Moment hierarchy for a compass-type model on the rhombus-decorated tungsten carbide net, K = (1, 1)

Spins 1/2 with Pauli matrices σ = (X, Y, Z) sit on the infinite tungsten carbide net with every bond replaced by two paths of two bonds. Its 3D cell has 14 sites (A1, A2, B1 to B8, C1 to C4), and B3(−1,0,0) is B3 shifted by (−1,0,0) cells. Each cell's 24 bonds form two symmetry classes:
class 1, K₁ = 1: x-bonds A1–B1, A1–B2, A1–B3(−1,0,0), A1–B4, A1–B5, A1–B6(0,0,1), A1–B7(−1,0,1), A1–B8; y-bonds A2–B1(1,0,0), A2–B2, A2–B3, A2–B4(0,0,−1), A2–B5(1,0,−1), A2–B6, A2–B7, A2–B8 (making sheets)
class 2, K₂ = 1: x-bonds A2–C1(0,−1,0), A2–C2(0,−1,−1), A2–C3, A2–C4(0,−1,0); y-bonds A1–C1, A1–C2, A1–C3(0,1,1), A1–C4 (making one-dimensional strands)
H = Σ K σᵞᵢσᵞⱼ counts each bond once. Here γ is the bond's own axis. Bound the ground-state energy per site, e.

Bounds and proved ranges are rounded outwards (lower ends down, upper ends up), and a tiny safety margin can shift even round values. Gaps and percentages come from the printed numbers.

Let k₁, k₂ be the means of ⟨σᵞσᵞ⟩ over each class. Then e = (8/7)k₁ + (4/7)k₂. A symmetry that permutes the bonds' axes permutes X, Y and Z with them, by a rotation that includes time reversal if the permutation is odd. Squares give a first bound. Products are symmetrized, so that anticommuting strings cancel, and a string outside H is bounded by ±1.
Call A1 site 0 and B1, B2, B4, B5, B8, B3(−1,0,0), B6(0,0,1), B7(−1,0,1), C1, C2, C4, C3(0,1,1) sites 1 to 12, with T₁ = X₀X₁+X₀X₂+X₀X₃+X₀X₄+X₀X₅+X₀X₆+X₀X₇+X₀X₈ and T₂ = Y₀Y₉+Y₀Y₁₀+Y₀Y₁₁+Y₀Y₁₂. For V = 5.7 + 0.5 T₁ + T₂,
  0 ≤ V² = 32.49 + 5.7 T₁ + 11.4 T₂ + 0.25 T₁² + T₁T₂ + T₂².
On average T₁ = 8k₁, T₂ = 4k₂, T₁² ≤ 64, T₁T₂ = 0 and T₂² ≤ 16, so 45.6 k₁ + 45.6 k₂ ≥ −64.49.
Call B1 site 0 and A1, A2(−1,0,0) sites 1 to 2, with T₁ = X₀X₁+Y₀Y₂. For V = 1.4 + T₁,
  0 ≤ V² = 1.96 + 2.8 T₁ + T₁².
On average T₁ = 2k₁ and T₁² = 2, so 5.6 k₁ ≥ −3.96.
Multiplying by 0.01253 and 5/49 and adding gives e ≥ −1.21215 + R, with the remainder R = 0.00007 k₁ + 0.00007 k₂ (rounded away from zero). Since k₁ ≥ −1 and k₂ ≥ −1, R ≥ −0.00014. So e ≥ −1.2123.

Any state bounds e from above. These repeat a unit along the given cell vectors, perhaps with commuting or disjoint gates on top, so that interval arithmetic can evaluate them on the infinite lattice.
optimized unit | repeated by | e ≤
14 unentangled spins | (1,0,0) (0,1,0) (0,0,1) | −0.9035
14 spins with 24 commuting gates exp(−iθSᶻSᶻ), one a bond, in local axes | (1,0,0) (0,1,0) (0,0,1) | −0.9370
two 14-site clusters | (1,1,−1) (1,0,1) (0,1,0) | −0.9337
two 14-site clusters joined by four 4-site gates | (1,1,−1) (1,0,1) (0,1,0) | −0.9495

The matrix ⟨P†Q⟩ over any list of operators is positive semidefinite in every state. A ground state averaged over symmetries keeps its energy, so entries can be equated under translations and 16 point operations, and many vanish or coincide by spin symmetries and time reversal. Optimizing over the remaining entries, or moments, is a semidefinite program, whose dual certificate is verified in interval arithmetic. Lists are centred on A1, B1 and C1, with 1 included, and reach is the sum of an operator's sites' distances from the centre, in bonds. For example, with A1, B1, C1, B2 as sites 0 to 3, the matrix's real part includes
P \ Q | X₀ | X₁ | X₃ | iZ₀Y₂
X₀ | 1 | k₁ | k₁ | k₂
X₁ | k₁ | 1 | ⟨X₁X₃⟩ | 0
X₃ | k₁ | ⟨X₁X₃⟩ | 1 | 0
iZ₀Y₂ | k₂ | 0 | 0 | 1

rung | operators added (how many at each centre) | moments | e ≥ | relative gap to −0.9495 | uncertified k₁, k₂ | seconds
1 | X, Y, Z to reach 1 (39+9+9); H's own bond strings to reach 1 (12+2+2) | 14 | −1.2122 | 28% | −0.71, −0.71 | <0.1
2 | X, Y, Z to reach 4 (297+378+378); H's own bond strings to reach 5 (84+44+44) | 322 | −1.2122 | 28% | −0.71, −0.71 | 0.2
3 | other Pauli strings on bonds to reach 7 (1152+1152+1152) | 338 | −1.0574 | 11% | −0.66, −0.54 | 0.3
4 | products of spins two steps apart to reach 2 (648+198+198) | 1055 | −1.0051 | 5.9% | −0.65, −0.45 | 2
5 | three-spin products to reach 4 (2268+648+648) | 1257 | −0.9827 | 3.5% | −0.63, −0.47 | 5
6 | H's own bond strings to reach 7 (144+144+144); products of spins two steps apart to reach 4 (1728+1278+1278) | 4367 | −0.9772 | 2.9% | −0.63, −0.45 | 47
Three-spin products live on connected triples.

Starting from rung 5's −0.9827, each group of operators is either dropped or extended by one shell, and the extensions' gains were used to choose rung 6:
operators | e ≥ if dropped | next reach (how many) | moments | e ≥ if extended
X, Y, Z | −0.9835 | not run | – | –
H's own bond strings | −0.9843 | 7 (144+144+144) | 2262 | −0.9822
other Pauli strings on bonds | −0.9831 | not run | – | –
products of spins two steps apart | −0.9878 | 4 (1728+1278+1278) | 2921 | −0.9774
three-spin products | −1.0051 | not run | – | –
Dropping three-spin products costs most, 0.0224 or 67% of that rung's gap. Of the extensions that were run, that of products of spins two steps apart gains most, 0.0053 or 16% of that rung's gap. Adding other Pauli strings on bonds gained 0.1548 at first, but only 0.0004 of that is lost by dropping them now.

Rung 6 raises the −1.2123 worked out above to −0.9772, with a separate certificate that isn't printed. So −0.9772 ≤ e ≤ −0.9495, which is 0.0460 to 0.0737 below the unentangled state's −0.9035. Diagonalizing 14 sites with periods (1,0,0) (0,1,0) (0,0,1) gives an uncertified −0.9686. Minimizing and maximizing a mean under rung 5 and e ≤ −0.9495 bounds it too.
symmetry-averaged mean | rung 6, uncertified | best trial state | proved range
k₁ | −0.628 | −0.614 | −0.687 to −0.535
k₂ | −0.455 | −0.434 | −0.592 to −0.288

At other values of K₂, rung 5 and a state with commuting gates, its repeating unit and angles chosen afresh for each row, give these bounds, beside the rung's uncertified means:
K₂ | e ≥ | e ≤ | relative gap | k₁ | k₂
0.25 | −0.8294 | −0.8168 | 1.5% | −0.70 | −0.21
0.5 | −0.8678 | −0.8424 | 3.0% | −0.68 | −0.32
0.75 | −0.9201 | −0.8831 | 4.2% | −0.65 | −0.41
1.25 | −1.0527 | −1.0031 | 4.9% | −0.60 | −0.51
1.5 | −1.1278 | −1.0770 | 4.7% | −0.58 | −0.54
2 | −1.2881 | −1.2341 | 4.4% | −0.55 | −0.58